Seven protons and eight neutrons in the 0g9/2 shell with an attraction in J = 2 pairs alone: bounds on the lowest I = 33/2, T = 1/2 level

Seven protons and eight neutrons occupy one j = 9/2 orbit, a finite basis of 20 states. In MeV,
H = −n₂,
where n_J counts the pairs of angular momentum J = 0, …, 9 (isospin 1 for even J, 0 for odd). The lowest level thus has as many J = 2 pairs as its quantum numbers permit. Bound E, the lowest of the two levels with total spin I = 33/2 and isospin T = 1/2.

After allowing for any numerical error, bounds are rounded outwards (lower ones down, upper ones up). Gaps and percentages come from the printed numbers.

⟨H⟩ depends only on the mean n_J ≥ 0, so minimizing it under any conditions that every state obeys bounds E from below. There are 15·14/2 = 105 pairs, so E ≥ 105·(−1) = −105. Written as a sum over pairs, T² fixes Y = n₀ + n₂ + n₄ + n₆ + n₈ at T(T + 1)/2 + 3·15·13/8 = 147/2. Likewise I² fixes X = 2 n₁ + 6 n₂ + 12 n₃ + 20 n₄ + 30 n₅ + 42 n₆ + 56 n₇ + 72 n₈ + 90 n₉ at I(I + 1) + 15·13·j(j + 1) = 1155/4 + 19305/4 = 5115. These sum rules give −45.64, at n₂ = 502/11, n₈ = 613/22 and n₉ = 63/2.

The square of the rank-k multipole operator (k = 2, …, 9) can't be negative. Recoupled into pairs, it is G_k = 15 + 2 Σ R_k(J) n_J ≥ 0, with R_k(J) = −10(−1)^J{9/2 9/2 J; 9/2 9/2 k} (a 6j symbol). The isovector one (k ≥ 1) is G′_k = 45 + 2 (Σ_(J even) − 3 Σ_(J odd)) R_k(J) n_J ≥ 0. The five holes form pairs too. In a channel of w = 2J + 1 (singlet) or 3(2J + 1) (triplet) states, reordering the operators counts h_J = n_J + w(1 − 2·15/20) ≥ 0 of them, so n₀ ≥ 3/2, n₁ ≥ 3/2, n₂ ≥ 15/2, n₃ ≥ 7/2, n₄ ≥ 27/2, n₅ ≥ 11/2, n₆ ≥ 39/2, n₇ ≥ 15/2, n₈ ≥ 51/2 and n₉ ≥ 19/2. The SO(5) quasi-spin Casimir gives n₀ = [(15 − v)(11 − v)/4 + t(t + 1) − 3/4]/10 at seniority v and reduced isospin t. State counting allows (v, t) = (5, 1/2), so n₀ = 3/2.

Of these 28 inequalities the minimum violates 17. Each step imposes the violated one that raises the bound most. Only the closest runners-up are named, and bounds come from the unrounded minima.
1. G′₁ = 45 − (198 n₀ − 570 n₁ + 174 n₂ − 450 n₃ + 118 n₄ − 234 n₅ + 30 n₆ + 78 n₇ − 90 n₈ + 486 n₉)/99 is −165 there. Imposing G′₁ ≥ 0 gives E ≥ −30.22, at n₁ ≈ 11.57, n₂ ≈ 30.21, n₈ ≈ 43.29 and n₉ ≈ 19.93. In its place, G₉ (which was −35) would give −30.63, G₆ (which was −33) would give −33.64 and G′₃ (which was −70) would give −34.38.
2. Imposing n₄ ≥ 27/2 gives E ≥ −19.58, at n₁ ≈ 11.57, n₂ ≈ 19.58, n₄ = 27/2, n₈ ≈ 40.42 and n₉ ≈ 19.93. In its place, G₃ (which was −54) would give −21.08, n₆ ≥ 39/2 would give −21.35 and G₆ (which was −18) would give −28.57.
3. Imposing n₆ ≥ 39/2 gives E ≥ −10.72, at n₁ ≈ 11.57, n₂ ≈ 10.71, n₄ = 27/2, n₆ = 39/2, n₈ ≈ 29.79 and n₉ ≈ 19.93. In its place, G₄ (which was −12) would give −15.24.
4. Imposing n₀ ≥ 3/2 gives E ≥ −9.08, at n₀ = 3/2, n₁ ≈ 11.57, n₂ ≈ 9.08, n₄ = 27/2, n₆ = 39/2, n₈ ≈ 29.92 and n₉ ≈ 19.93. In its place, n₃ ≥ 7/2 would give no gain.
5. Imposing n₃ ≥ 7/2 gains nothing, but moves the minimum to n₀ = 3/2, n₁ ≈ 8.47, n₂ ≈ 9.08, n₃ = 7/2, n₄ = 27/2, n₆ = 39/2, n₈ ≈ 29.92 and n₉ ≈ 19.53.
6. Imposing n₅ ≥ 11/2 gains nothing, but moves the minimum to n₀ = 3/2, n₁ ≈ 4.72, n₂ ≈ 9.08, n₃ = 7/2, n₄ = 27/2, n₅ = 11/2, n₆ = 39/2, n₈ ≈ 29.92 and n₉ ≈ 17.78.
7. Imposing n₇ ≥ 15/2 gains nothing, but moves the minimum to n₀ = 3/2, n₁ ≈ 1.82, n₂ ≈ 9.08, n₃ = 7/2, n₄ = 27/2, n₅ = 11/2, n₆ = 39/2, n₇ = 15/2, n₈ ≈ 29.92 and n₉ ≈ 13.18.
Now all 28 hold. The linear program's multipliers give a certificate, in which no term after the first is negative in this sector. Using Σ n_J = 105,
H = −3195/352 + (3/32) G′₁ + (26/33) h₄ + (5/11) h₆ + (12/11) h₀ − (15/44) (Y − 147/2) + (1/88) (X − 5115) ≥ −3195/352.
Leaving out one group at a time, the linear program falls to −12.14 without the hole pairs and to −9.50 without the G′_k, and can spare seniority, the even-rank G_k or the odd-rank G_k.

Trial states in this sector bound E from above. The best I = 33/2, T = 1/2 vector in 5 determinants (50 ms), with n_J ≈ 1.50, 1.50, 7.50, 3.50, 14.08, 5.96, 21.26, 8.13, 29.16, 12.41, gives E ≤ −7.49. (A state of greatest G₂ does as well, to two decimals.) The best vector's excess of 1.59 MeV over −9.08 comes from the certificate's terms (multiplier times value in the unrounded state), led by (5/11)·1.76 for h₆ (50%), (26/33)·0.577 for h₄ (29%) and (3/32)·3.43 for G′₁ (20%). The other 1% is rounding.

For O of the form a†a†a† (T1) or a†a†a (T2), the three-body terms of O†O + OO† ≥ 0 cancel, which leaves 49 matrix conditions on the n_J, of size ≤ 10. Another minimum of the linear program violates seven, above all T2 at rank 3/2 and isospin 1/2. With all 49, a minimum (uncertified) has n_J ≈ 1.50, 1.50, 8.72, 3.50, 13.50, 5.75, 19.91, 8.20, 29.87, 12.55.
conditions | E ≥ | gap | time
sum rules | −45.64 | 3815% | <1 ms
linear program | −9.08 | 159% | 5 ms
+ T1 | −9.08 | 159% | 40 ms
+ T2 | −8.73 | 124% | 0.1 s
Gaps to the upper bound are shares of the 1 MeV spread of the pair energies. So −8.73 ≤ E ≤ −7.49 MeV, with the lower bound from the T2 row, whose own certificate isn't printed.

Nearby spins have these numbers of levels, two lower bounds and upper bound.
I | levels | linear program | + T1, T2 | E ≤
23/2 | 11 | −10.73 | −10.43 | −9.56
25/2 | 9 | −10.45 | −10.16 | −8.77
27/2 | 6 | −10.14 | −9.85 | −8.66
29/2 | 5 | −9.81 | −9.52 | −8.51
31/2 | 3 | −9.46 | −9.15 | −7.49
33/2 | 2 | −9.08 | −8.73 | −7.49
35/2 | 1 | −8.68 | −8.25 | −7.49
37/2 | 1 | −8.26 | −7.68 | −7.49
A further trial vector, of unrestricted spin, puts the lowest T = 1/2 level at or below −10.78. Run on all 19 possible spins, listed or not, the linear program leaves I ≤ 21/2 for it, the least bound among the rest being −10.73 at I = 23/2. Adding T1 and T2 leaves I ≤ 19/2, the least bound among the rest being −10.66 at I = 21/2.